Rydberg blockade on a 15-site patch of the Lieb lattice, at detuning Δ = 0

15 atoms sit on a square grid of spacing 1 (dots are empty):
  .  .  1  .  2  .  .
  3  4  5  6  7  8  9
  .  . 10  . 11  .  .
  . 12 13  . 14 15  .
A radius of 1.6 blockades 24 pairs: 1–4, 1–5, 1–6, 2–6, 2–7, 2–8, 3–4, 4–5, 4–10, 5–6, 5–10, 6–7, 6–10, 6–11, 7–8, 7–11, 8–9, 8–11, 10–12, 10–13, 11–14, 11–15, 12–13, 14–15. No such pair may be doubly excited. In units of half the Rabi frequency, H = −Σ σˣᵢ − Δk on the allowed configurations, where k counts excited atoms and Δ = 0. Bound the lowest energy E₀.

Bounds, including those on Hψ/ψ, ⟨k⟩ and the cliques' levels, are rounded outwards (lower ones down, upper ones up). Widths come from the printed bounds.

Keeping the blockade only inside the cliques {1,4,5}, {2,6,7}, {3}, {8,9}, {10,12,13}, {11,14,15} enlarges the space, which can only lower the energy. Each clique is then a superatom whose drive grows as √size, with lowest level −√3 > −1.733, −√2 > −1.415 and −√1 = −1, so E₀ ≥ −4×1.733 − 1.415 − 1 = −9.347.

Off-diagonal elements are ≤ 0, so E₀ ≥ min Hψ/ψ for any ψ > 0 (Barta). The N(k) configurations with k excitations leave at most F(k) atoms free to be excited. Take ψ = 0.63ᵏ. Then Hψ/ψ (last column) is lowest for an excited set that leaves the most free:
k | N | such a set | its free atoms | F | −k/0.63 − 0.63F ≥
0 | 1 | {} | {1…15} | 15 | −9.45
1 | 15 | {3} | {1,2,5…15} | 13 | −9.78
2 | 81 | {3,9} | {1,2,5,6,7,10…15} | 11 | −10.11
3 | 202 | {1,3,9} | {2,7,10…15} | 8 | −9.81
4 | 246 | {1,2,3,9} | {10…15} | 6 | −10.13
5 | 136 | {1,2,3,9,10} | {11,14,15} | 3 | −9.83
6 | 25 | {1,2,3,9,10,11} | {} | 0 | −9.53
So this ψ gives E₀ ≥ −10.13. From above, ψ = 0.6ᵏ weights the rows by N×0.36ᵏ ≈ 1, 5.40, 10.5, 9.42, 4.13, 0.822, 0.0544. The unrounded weights give ⟨k⟩ ≥ 2.414, so E₀ ≤ −(2/0.6)⟨k⟩ ≤ −8.04.

Now let ψ be any function of k. Barta gives E₀ ≥ −9.94 if every ratio r(k) = ψ(k+1)/ψ(k) has F(k)r(k) ≤ 9.94 − k/r(k−1). Rounding each down:
  r(0) = 9.94/15 → 0.6626
  r(1) = (9.94 − 1/0.6626)/13 → 0.6485
  r(2) = (9.94 − 2/0.6485)/11 → 0.6232
  r(3) = (9.94 − 3/0.6232)/8 → 0.6407
  r(4) = (9.94 − 4/0.6407)/6 → 0.6161
  r(5) = (9.94 − 5/0.6161)/3 → 0.6081
and finally 9.94 − 6/0.6081 ≈ 0.073 ≥ 0. This is a tridiagonal eigenproblem with squared off-diagonals (k+1)F(k) = 15, 26, 33, 32, 30, 18. Rayleigh's upper bound replaces F(k) by its mean (k+1)N(k+1)/N(k), giving 15, 2²×81/15 ≈ 21.6, 3²×202/81 ≈ 22.4, 4²×246/202 ≈ 19.5, 5²×136/246 ≈ 13.8, 6²×25/136 ≈ 6.62.

Or each excited atom brings its own factor:
atoms | neighbours | factor | true occupation ≈
3, 9 | 3: {4} | 0.85 | 0.42
12, 13, 14, 15 | 12: {10,13} | 0.58 | 0.20
1, 2 | 1: {4,5,6} | 0.6 | 0.24
4, 8 | 4: {1,3,5,10} | 0.53 | 0.05
5, 7 | 5: {1,4,6,10} | 0.6 | 0.15
10, 11 | 10: {4,5,6,12,13} | 0.58 | 0.08
6 | 6: {1,2,5,7,10,11} | 0.53 | 0.04
Of the 706 configurations, none is worse than the first of these three:
  none excited, all free: −4×0.6 − 2×0.85 − 3×0.53 − 6×0.58 ≥ −9.170
  {1,2,3,9} excited, {10…15} free: −2/0.6 − 2/0.85 − 6×0.58 ≥ −9.167
  {12} excited, {1…9,11,14,15} free: −1/0.58 − 4×0.6 − 2×0.85 − 3×0.53 − 3×0.58 ≥ −9.155
So E₀ ≥ −9.170, against −10.13 with one factor.

Barta's and Rayleigh's bounds, each optimized separately, with parameters counted after symmetry and widths relative to the 8.3548 that driving provably gains:
  ψ(k), from the two tridiagonal eigenvalues (6 parameters): [−9.9381, −8.0638], 22%
  a factor per excited atom (7 parameters): [−9.1487, −8.3382], 9.7%
  × a function of k (12 parameters): [−8.8941, −8.3403], 6.6%
  × a factor per free atom (17 parameters): [−8.4395, −8.3540], 1.0%
  × pair factors at distance 2 in the blockade graph (29 parameters, 0.1 s): [−8.4129, −8.3542], 0.70%
  eigenvector (all 706 configurations): [−8.3549, −8.3548]

Eigenvectors also give E₀ ≥ −7.7108 at Δ = −0.25 and −9.0717 at 0.25. By concavity in Δ, the ground state's ⟨k⟩ lies between 4(8.3548 − 7.7108) = 2.576 and 4(9.0717 − 8.3548) = 2.8676.